Which parts of the repulsion open the window

Example 1: thioformaldehyde with its C–H3 and C–H4 bonds stretched to 1.55 Å, in 6-31G

Thioformaldehyde (CH₂S, SMILES C=S), with its C–H3 and C–H4 bonds stretched from 1.08 to 1.55 Å. Its nuclei are fixed at these points, in Å:
C 0 0 1.003
S 0 0 −0.603
H3 0 −1.32 1.814
H4 0 1.32 1.814
We keep 12 electrons in 20 localized RHF/6-31G orbitals, and freeze 12 core electrons. They are 6 filled, 4 empty valence and 10 outer.

H is the Hamiltonian in these orbitals, defined by its integrals rounded to doubles, and E₀ is its lowest singlet energy, in this finite basis and not the continuum. Energies are in millihartree, measured from the Hartree–Fock energy, rounded to −436.31107 hartree. Hartree–Fock means the solution that our iterations reach, which need not be the lowest. Bounds are proved, rounding errors included, and other numbers are only computed. The bounds are rounded outwards, and the windows between them come from the printed numbers. A solve can stop short of its optimum, usually by under 0.1 millihartree, so two solves of the same program can differ slightly.

A lower bound L comes from a semidefinite program that writes H − L as a sum of squares, plus terms that vanish at this electron number and spin. The P, Q and G conditions supply the squares O†O in which O is a sum of terms a_p a_q (P), of terms a†_p a†_q (Q), or of terms a†_p a_q and a constant (G). The T2′ condition supplies (C + u)†(C + u) + (C + v)(C + v)†, whose three-body parts cancel. Here C is a sum of cubic terms a†_p a_q a_r, and u and v are sums of single annihilators. The T1 condition supplies C†C + CC† with C a sum of terms a_p a_q a_r. For a singlet, T1 and T2′ each split by the spin of C, into a doublet and a quartet part. The quartet part of T2′ has no u or v, so it is plain T2. The dual program minimizes the energy over one- and two-electron density matrices that give the vanishing terms a zero mean and no allowed square a negative one. No real state need have these relaxed density matrices. A square's mean is a quadratic form in its coefficients, so each condition says that this form's matrix has no negative eigenvalue. To write it, we normal-order the terms with respect to Hartree–Fock, and count distinct products of spin-orbital operators as orthonormal.

In the tables of lower bounds, each row adds its own conditions to P, Q and G. T2′ there means its doublet part. Some rows restrict the index triples pqr of C, but not u and v. Occupied means filled in Hartree–Fock, and outer orbitals are the empty ones beyond the valence shells. Before the bound comes the lowest eigenvalue of the added matrix at the relaxed density matrices of P, Q and G (in the last row, of T1 and the T2 quartet at those of T2′), in thousandths. A negative eigenvalue is a violation, and any above −0.05 is shown as 0. Upper bounds come from selected-CI trial states of up to about a million determinants. For each state we try two or more choices of orbitals and starting point, suggested by a rough solve with the whole T2′ doublet, and keep the most promising. The number in brackets after each upper bound is the state's second-order perturbation correction, which estimates how far the bound is from the truth, unless the search has missed a lower state. Where a second-order correction has too many terms to sum, we estimate it from a random sample of them.

Write H as its Hartree–Fock energy plus F + V, where F is the Fock operator and V the repulsion, both normal-ordered with respect to Hartree–Fock. Without V the lower bound would be exact: the orbital energies have a gap of 390, and for any chemical potential μ in that gap, F − μ(N̂ − N) is a sum of squares, where N̂ counts the electrons and N is their number. To see what makes it inexact we now alter H, and let E₀ be the lowest singlet energy of each altered Hamiltonian.

First we replace V by λV, to see how fast each window opens. Second order (MP2) gives E₀ ≈ −174.4 λ². From the second table on, the exponent is the power of λ that the window follows since the table before, wherever both windows exceed 0.02.

At λ = 0.3, second order gives −15.7, and E₀ ≤ −16.116 (0.00).
conditions | T2′ triples | lowest eigenvalue | E₀ ≥ | window
P, Q and G alone | 0 | – | −19.897 | 3.781
T1 | – | −1.1 | −18.270 | 2.154
T2′ with q or r occupied | 4080 | −1.7 | −16.384 | 0.268
T2′ in full | 8000 | −2.9 | −16.128 | 0.012
T2′, T1 and the T2 quartet | – | 0 | −16.128 | 0.012

At λ = 0.6, second order gives −62.8, and E₀ ≤ −67.621 (−0.01).
conditions | T2′ triples | lowest eigenvalue | E₀ ≥ | window | exponent
P, Q and G alone | 0 | – | −84.716 | 17.095 | 2.2
T1 | – | −5.4 | −77.671 | 10.050 | 2.2
T2′ with q or r occupied | 4080 | −8.1 | −69.557 | 1.936 | 2.9
T2′ in full | 8000 | −13.9 | −67.817 | 0.196 | –
T2′, T1 and the T2 quartet | – | 0 | −67.817 | 0.196 | –

At λ = 0.7, second order gives −85.5, and E₀ ≤ −94.023 (−0.02).
conditions | T2′ triples | lowest eigenvalue | E₀ ≥ | window | exponent
P, Q and G alone | 0 | – | −118.445 | 24.422 | 2.3
T1 | – | −7.7 | −108.655 | 14.632 | 2.4
T2′ with q or r occupied | 4080 | −11.9 | −97.294 | 3.271 | 3.4
T2′ in full | 8000 | −20.3 | −94.426 | 0.403 | 4.7
T2′, T1 and the T2 quartet | – | 0 | −94.426 | 0.403 | 4.7

At λ = 1, second order gives −174.4, and E₀ ≤ −208.855 (−0.16).
conditions | T2′ triples | lowest eigenvalue | E₀ ≥ | window | exponent
P, Q and G alone | 0 | – | −268.410 | 59.555 | 2.5
T1 | – | −22.6 | −247.259 | 38.404 | 2.7
T2′ with q or r occupied | 4080 | −32.1 | −221.993 | 13.138 | 3.9
T2′ in full | 8000 | −51.9 | −211.449 | 2.594 | 5.2
T2′, T1 and the T2 quartet | – | −0.3 | −211.425 | 2.570 | 5.2

At λ = 1.3, second order gives −294.7, and E₀ ≤ −410.990 (−0.93).
conditions | T2′ triples | lowest eigenvalue | E₀ ≥ | window | exponent
P, Q and G alone | 0 | – | −538.461 | 127.471 | 2.9
T1 | – | −53.6 | −500.988 | 89.998 | 3.2
T2′ with q or r occupied | 4080 | −75.4 | −458.678 | 47.688 | 4.9
T2′ in full | 8000 | −118.0 | −427.694 | 16.704 | 7.1
T2′, T1 and the T2 quartet | – | −7.5 | −425.812 | 14.822 | 6.7

Now we go back to the true F and V, but keep only some classes of V's terms. The class (pq|rs) holds the terms that move one electron from q to p and another from s to r, and their adjoints, where f is a filled orbital and e an empty one.
- (fe|fe): double excitations.
- (fe|ef): exchange between a hole and a particle.
- (ff|ee): attraction between a hole and a particle.
- (ff|ff): scattering of two holes.
- (ee|ee): scattering of two particles.
- (ff|fe): a hole making a particle–hole pair.
- (ee|fe): a particle making a particle–hole pair.
We start from the double excitations alone. Each round tries adding each other class, and keeps the addition that leaves the narrowest T2′ window. We never keep the attraction without both kinds of scattering, which balance it. Before each result we give the first-order change in energy, from the previous trial state. The count of electrons is for the new trial state.

Round 1.
added | first-order change | electrons in empty orbitals | E₀ ≤ | with P, Q and G, ≥ | window | lowest T2′ eigenvalue | with T2′, ≥ | window
nothing, so (fe|fe) alone | – | 0.199 | −172.63 (−0.02) | −215.98 | 43.35 | −26.0 | −172.75 | 0.12
(fe|ef) | 83.3 | 0.098 | −120.66 (−0.01) | −147.71 | 27.05 | −14.5 | −120.84 | 0.18
(ff|ee), (ff|ff) and (ee|ee) | −91.3 | 1.205 | −403.68 (−0.17) | −584.56 | 180.88 | −206.3 | −413.90 | 10.22
(ff|ff) | 49.4 | 0.119 | −136.76 (0.00) | −148.13 | 11.37 | −4.1 | −138.07 | 1.31
(ee|ee) | 56.0 | 0.114 | −133.12 (0.00) | −145.00 | 11.88 | −4.3 | −134.38 | 1.26
(ff|fe) | 0.0 | 0.240 | −184.62 (−0.10) | −256.42 | 71.80 | −44.0 | −186.17 | 1.55
(ee|fe) | 0.0 | 0.301 | −200.32 (−0.13) | −294.11 | 93.79 | −68.5 | −205.03 | 4.71
We add (fe|ef).

Round 2.
added | first-order change | electrons in empty orbitals | E₀ ≤ | with P, Q and G, ≥ | window | lowest T2′ eigenvalue | with T2′, ≥ | window
(ff|ee), (ff|ff) and (ee|ee) | −42.9 | 0.301 | −196.02 (−0.03) | −254.09 | 58.07 | −48.9 | −198.14 | 2.12
(ff|ff) | 24.4 | 0.066 | −101.39 (0.00) | −109.19 | 7.80 | −3.0 | −101.86 | 0.47
(ee|ee) | 27.3 | 0.064 | −99.47 (0.00) | −107.86 | 8.39 | −3.2 | −99.94 | 0.47
(ff|fe) | 0.0 | 0.107 | −124.58 (−0.03) | −160.97 | 36.39 | −18.5 | −125.17 | 0.59
(ee|fe) | 0.0 | 0.115 | −128.23 (−0.04) | −168.63 | 40.40 | −22.1 | −129.02 | 0.79
We add (ff|ff).

Example 2: methanethiol with its H3–C–S–H6 dihedral at 120°, in 6-31G

The definitions and methods carry over from above, with every symbol now referring to this example.

Methanethiol (CH₄S, SMILES CS), turned about its C–S bond so that the dihedral H3–C–S–H6 is 120° (from 61°). Its nuclei are fixed at these points, in Å:
C 0.047 0.038 −1.156
S 0.045 −0.064 0.662
H3 0.935 0.563 −1.493
H4 −0.841 0.597 −1.432
H5 0.002 −0.961 −1.579
H6 −1.097 0.596 0.842
We keep 14 electrons in 24 localized RHF/6-31G orbitals, and freeze 12 core electrons. They are 7 filled, 5 empty valence and 12 outer.

Energies are in millihartree, measured from the Hartree–Fock energy, rounded to −437.64296 hartree.

In the tables of lower bounds, each row adds its own conditions to P, Q and G. Before the bound comes the lowest eigenvalue of the added matrix at the relaxed density matrices of P, Q and G, in thousandths.

Write H as its Hartree–Fock energy plus F + V, where F is the Fock operator and V the repulsion, both normal-ordered with respect to Hartree–Fock. Without V the lower bound would be exact: the orbital energies have a gap of 533, and for any chemical potential μ in that gap, F − μ(N̂ − N) is a sum of squares, where N̂ counts the electrons and N is their number.

First we replace V by λV, to see how fast each window opens. Second order (MP2) gives E₀ ≈ −147.6 λ².

At λ = 0.3, second order gives −13.3, and E₀ ≤ −13.869 (0.00).
conditions | T2′ triples | lowest eigenvalue | E₀ ≥ | window
P, Q and G alone | 0 | – | −17.243 | 3.374
T1 | – | −0.5 | −16.108 | 2.239
T2 quartet | – | −0.5 | −15.451 | 1.582
T2′ with q or r occupied | 6888 | −1.4 | −14.060 | 0.191
T2′ in full | 13824 | −1.7 | −13.879 | 0.010

At λ = 0.6, second order gives −53.1, and E₀ ≤ −58.441 (−0.06).
conditions | T2′ triples | lowest eigenvalue | E₀ ≥ | window | exponent
P, Q and G alone | 0 | – | −73.499 | 15.058 | 2.2
T1 | – | −2.7 | −68.389 | 9.948 | 2.2
T2 quartet | – | −2.5 | −66.206 | 7.765 | 2.3
T2′ with q or r occupied | 6888 | −6.6 | −59.713 | 1.272 | 2.7
T2′ in full | 13824 | −7.9 | −58.606 | 0.165 | –

At λ = 0.8, second order gives −94.5, and E₀ ≤ −108.220 (−0.23).
conditions | T2′ triples | lowest eigenvalue | E₀ ≥ | window | exponent
P, Q and G alone | 0 | – | −137.612 | 29.392 | 2.3
T1 | – | −5.4 | −127.867 | 19.647 | 2.4
T2 quartet | – | −5.0 | −124.560 | 16.340 | 2.6
T2′ with q or r occupied | 6888 | −13.3 | −111.572 | 3.352 | 3.4
T2′ in full | 13824 | −15.8 | −108.839 | 0.619 | 4.6

At λ = 1, second order gives −147.6, and E₀ ≤ −177.164 (−0.67).
conditions | T2′ triples | lowest eigenvalue | E₀ ≥ | window | exponent
P, Q and G alone | 0 | – | −228.461 | 51.297 | 2.5
T1 | – | −9.8 | −212.184 | 35.020 | 2.6
T2 quartet | – | −8.9 | −208.102 | 30.938 | 2.9
T2′ with q or r occupied | 6888 | −23.5 | −185.054 | 7.890 | 3.8
T2′ in full | 13824 | −28.1 | −179.025 | 1.861 | 4.9

At λ = 1.4, second order gives −289.3, and E₀ ≤ −390.576 (−4.0).
conditions | T2′ triples | lowest eigenvalue | E₀ ≥ | window | exponent
P, Q and G alone | 0 | – | −525.325 | 134.749 | 2.9
T1 | – | −25.3 | −488.815 | 98.239 | 3.1
T2 quartet | – | −23.8 | −487.902 | 97.326 | 3.4
T2′ with q or r occupied | 6888 | −57.6 | −428.123 | 37.547 | 4.6
T2′ in full | 13824 | −76.0 | −402.843 | 12.267 | 5.6

Now we go back to the true F and V, but keep only some classes of V's terms.
We start from the double excitations alone.

Round 1.
added | first-order change | electrons in empty orbitals | E₀ ≤ | with P, Q and G, ≥ | window | lowest T2′ eigenvalue | with T2′, ≥ | window
nothing, so (fe|fe) alone | – | 0.122 | −146.36 (−0.27) | −183.31 | 36.95 | −15.8 | −146.67 | 0.31
(fe|ef) | 43.9 | 0.076 | −114.85 (−0.12) | −141.49 | 26.64 | −10.4 | −115.05 | 0.20
(ff|ee), (ff|ff) and (ee|ee) | −62.4 | 0.422 | −264.77 (−1.6) | −357.19 | 92.42 | −62.3 | −268.89 | 4.12
(ff|ff) | 33.1 | 0.081 | −120.41 (−0.12) | −130.10 | 9.69 | −2.7 | −121.26 | 0.85
(ee|ee) | 34.3 | 0.081 | −119.49 (−0.12) | −130.43 | 10.94 | −3.4 | −120.28 | 0.79
(ff|fe) | 0.0 | 0.141 | −153.88 (−0.55) | −210.72 | 56.84 | −26.1 | −155.15 | 1.27
(ee|fe) | 0.0 | 0.148 | −156.90 (−0.49) | −217.57 | 60.67 | −28.9 | −158.34 | 1.44
We add (fe|ef).

Round 2.
added | first-order change | electrons in empty orbitals | E₀ ≤ | with P, Q and G, ≥ | window | lowest T2′ eigenvalue | with T2′, ≥ | window
(ff|ee), (ff|ff) and (ee|ee) | −37.4 | 0.181 | −173.57 (−0.38) | −222.87 | 49.30 | −27.8 | −174.96 | 1.39
(ff|ff) | 21.2 | 0.053 | −97.62 (−0.06) | −105.27 | 7.65 | −2.1 | −98.02 | 0.40
(ee|ee) | 21.8 | 0.054 | −97.07 (−0.06) | −105.71 | 8.64 | −2.6 | −97.46 | 0.39
(ff|fe) | 0.0 | 0.082 | −118.14 (−0.21) | −153.70 | 35.56 | −13.9 | −118.69 | 0.55
(ee|fe) | 0.0 | 0.083 | −118.99 (−0.23) | −155.76 | 36.77 | −14.5 | −119.57 | 0.58
We add (ee|ee).

Example 3: ethanethiol with its C2–S bond stretched to 2.10 Å, in the valence orbitals of 6-31G

The definitions and methods carry over from above, with every symbol now referring to this example.

Ethanethiol (C₂H₆S, SMILES CCS, with its heavy atoms numbered from the left), with its C2–S bond stretched from 1.83 to 2.10 Å. Its nuclei are fixed at these points, in Å:
C1 0.041 0.303 −1.739
C2 −0.101 −0.715 −0.625
S 0.09 0.156 1.276
H4 0.993 0.823 −1.658
H5 −0.004 −0.197 −2.704
H6 −0.76 1.039 −1.693
H7 0.695 −1.458 −0.666
H8 −1.064 −1.224 −0.664
H9 −0.934 0.997 1.147
We keep 20 electrons in 18 localized RHF/6-31G valence orbitals, freeze 14 core electrons and leave out everything beyond the span of the intrinsic atomic orbitals (built on a minimal ANO-RCC basis). They are 10 filled and 8 empty valence.

Energies are in millihartree, measured from the Hartree–Fock energy, rounded to −476.65627 hartree.

In the tables of lower bounds, each row adds its own conditions to P, Q and G. Occupied means filled in Hartree–Fock. Before the bound comes the lowest eigenvalue of the added matrix at the relaxed density matrices of P, Q and G (in the last row, of T1 and the T2 quartet at those of T2′), in thousandths.

Write H as its Hartree–Fock energy plus F + V, where F is the Fock operator and V the repulsion, both normal-ordered with respect to Hartree–Fock. Without V the lower bound would be exact: the orbital energies have a gap of 552, and for any chemical potential μ in that gap, F − μ(N̂ − N) is a sum of squares, where N̂ counts the electrons and N is their number.

First we raise the energy of every empty orbital in F by δ, which weakens the correlation. Let E₂ be the second-order (MP2) energy. From the second table on, the exponent is the power of E₂ that the window follows since the table before, wherever both windows exceed 0.02.

At δ = 1500, E₂ = −55.9 and E₀ ≤ −62.390 (0.00).
conditions | T2′ triples | lowest eigenvalue | E₀ ≥ | window
P, Q and G alone | 0 | – | −81.711 | 19.321
T1 | – | −1.8 | −69.094 | 6.704
T2′ with p occupied | 3240 | −4.5 | −63.836 | 1.446
T2′ in full | 5832 | −5.3 | −62.444 | 0.054
T2′, T1 and the T2 quartet | – | 0 | −62.444 | 0.054

At δ = 600, E₂ = −84.6 and E₀ ≤ −100.857 (0.00).
conditions | T2′ triples | lowest eigenvalue | E₀ ≥ | window | exponent
P, Q and G alone | 0 | – | −132.043 | 31.186 | 1.2
T1 | – | −4.7 | −111.979 | 11.122 | 1.2
T2′ with p occupied | 3240 | −11.3 | −105.044 | 4.187 | 2.6
T2′ in full | 5832 | −13.4 | −101.070 | 0.213 | 3.3
T2′, T1 and the T2 quartet | – | 0 | −101.070 | 0.213 | 3.3

At δ = 150, E₂ = −114.5 and E₀ ≤ −147.797 (−0.02).
conditions | T2′ triples | lowest eigenvalue | E₀ ≥ | window | exponent
P, Q and G alone | 0 | – | −193.031 | 45.234 | 1.2
T1 | – | −9.4 | −165.386 | 17.589 | 1.5
T2′ with p occupied | 3240 | −22.6 | −157.740 | 9.943 | 2.9
T2′ in full | 5832 | −26.7 | −148.451 | 0.654 | 3.7
T2′, T1 and the T2 quartet | – | 0 | −148.450 | 0.653 | 3.7

At δ = 0, E₂ = −130.2 and E₀ ≤ −176.502 (−0.05).
conditions | T2′ triples | lowest eigenvalue | E₀ ≥ | window | exponent
P, Q and G alone | 0 | – | −230.113 | 53.611 | 1.3
T1 | – | −12.6 | −198.752 | 22.250 | 1.8
T2′ with p occupied | 3240 | −30.4 | −191.458 | 14.956 | 3.2
T2′ in full | 5832 | −35.7 | −177.607 | 1.105 | 4.1
T2′, T1 and the T2 quartet | – | 0 | −177.607 | 1.105 | 4.1

At δ = −100, E₂ = −143.5 and E₀ ≤ −204.407 (−0.11).
conditions | T2′ triples | lowest eigenvalue | E₀ ≥ | window | exponent
P, Q and G alone | 0 | – | −266.158 | 61.751 | 1.5
T1 | – | −15.8 | −231.694 | 27.287 | 2.1
T2′ with p occupied | 3240 | −38.1 | −225.324 | 20.917 | 3.4
T2′ in full | 5832 | −44.9 | −206.104 | 1.697 | 4.4
T2′, T1 and the T2 quartet | – | 0 | −206.104 | 1.697 | 4.4

Now we go back to the true F and V, but keep only some classes of V's terms.
We start from all of them. Each round tries removing each class but the double excitations, and keeps the removal that leaves the narrowest T2′ window.

Round 1.
removed | first-order change | electrons in empty orbitals | E₀ ≤ | with P, Q and G, ≥ | window | lowest T2′ eigenvalue | with T2′, ≥ | window
(fe|ef) | −52.7 | 0.544 | −267.38 (−0.29) | −376.05 | 108.67 | −82.3 | −269.76 | 2.38
(ff|ee) | 268.3 | 0.038 | −74.35 (0.00) | −77.05 | 2.70 | −1.0 | −74.73 | 0.38
(ff|ff) and (ff|ee) | 197.3 | 0.052 | −86.98 (0.00) | −94.57 | 7.59 | −2.3 | −87.40 | 0.42
(ee|ee) and (ff|ee) | 197.9 | 0.052 | −86.53 (0.00) | −94.19 | 7.66 | −2.3 | −86.93 | 0.40
(ff|fe) | −0.1 | 0.275 | −186.54 (−0.10) | −310.91 | 124.37 | −87.6 | −191.07 | 4.53
(ee|fe) | 4.6 | 0.258 | −183.52 (−0.08) | −295.71 | 112.19 | −80.0 | −186.93 | 3.41
We remove (ff|ee).

Round 2.
removed | first-order change | electrons in empty orbitals | E₀ ≤ | with P, Q and G, ≥ | window | lowest T2′ eigenvalue | with T2′, ≥ | window
(fe|ef) | −10.4 | 0.053 | −87.32 (0.00) | −90.85 | 3.53 | −1.3 | −87.94 | 0.62
(ff|ff) | −10.6 | 0.052 | −86.98 (0.00) | −94.57 | 7.59 | −2.3 | −87.40 | 0.42
(ee|ee) | −10.3 | 0.052 | −86.53 (0.00) | −94.19 | 7.66 | −2.3 | −86.93 | 0.40
(ff|fe) | 0.0 | 0.039 | −75.21 (0.00) | −78.71 | 3.50 | −1.1 | −75.63 | 0.42
(ee|fe) | 0.4 | 0.039 | −74.97 (0.00) | −78.40 | 3.43 | −1.1 | −75.38 | 0.41
We remove (ee|ee).

Round 3.
removed | first-order change | electrons in empty orbitals | E₀ ≤ | with P, Q and G, ≥ | window | lowest T2′ eigenvalue | with T2′, ≥ | window
(fe|ef) | −13.6 | 0.075 | −104.01 (−0.01) | −114.19 | 10.18 | −3.1 | −104.70 | 0.69
(ff|ff) | −14.8 | 0.078 | −104.93 (−0.01) | −132.74 | 27.81 | −11.9 | −105.12 | 0.19
(ff|fe) | 0.0 | 0.054 | −87.82 (0.00) | −97.59 | 9.77 | −2.8 | −88.28 | 0.46
(ee|fe) | 0.7 | 0.053 | −87.45 (0.00) | −96.62 | 9.17 | −2.5 | −87.88 | 0.43
We remove (ff|ff).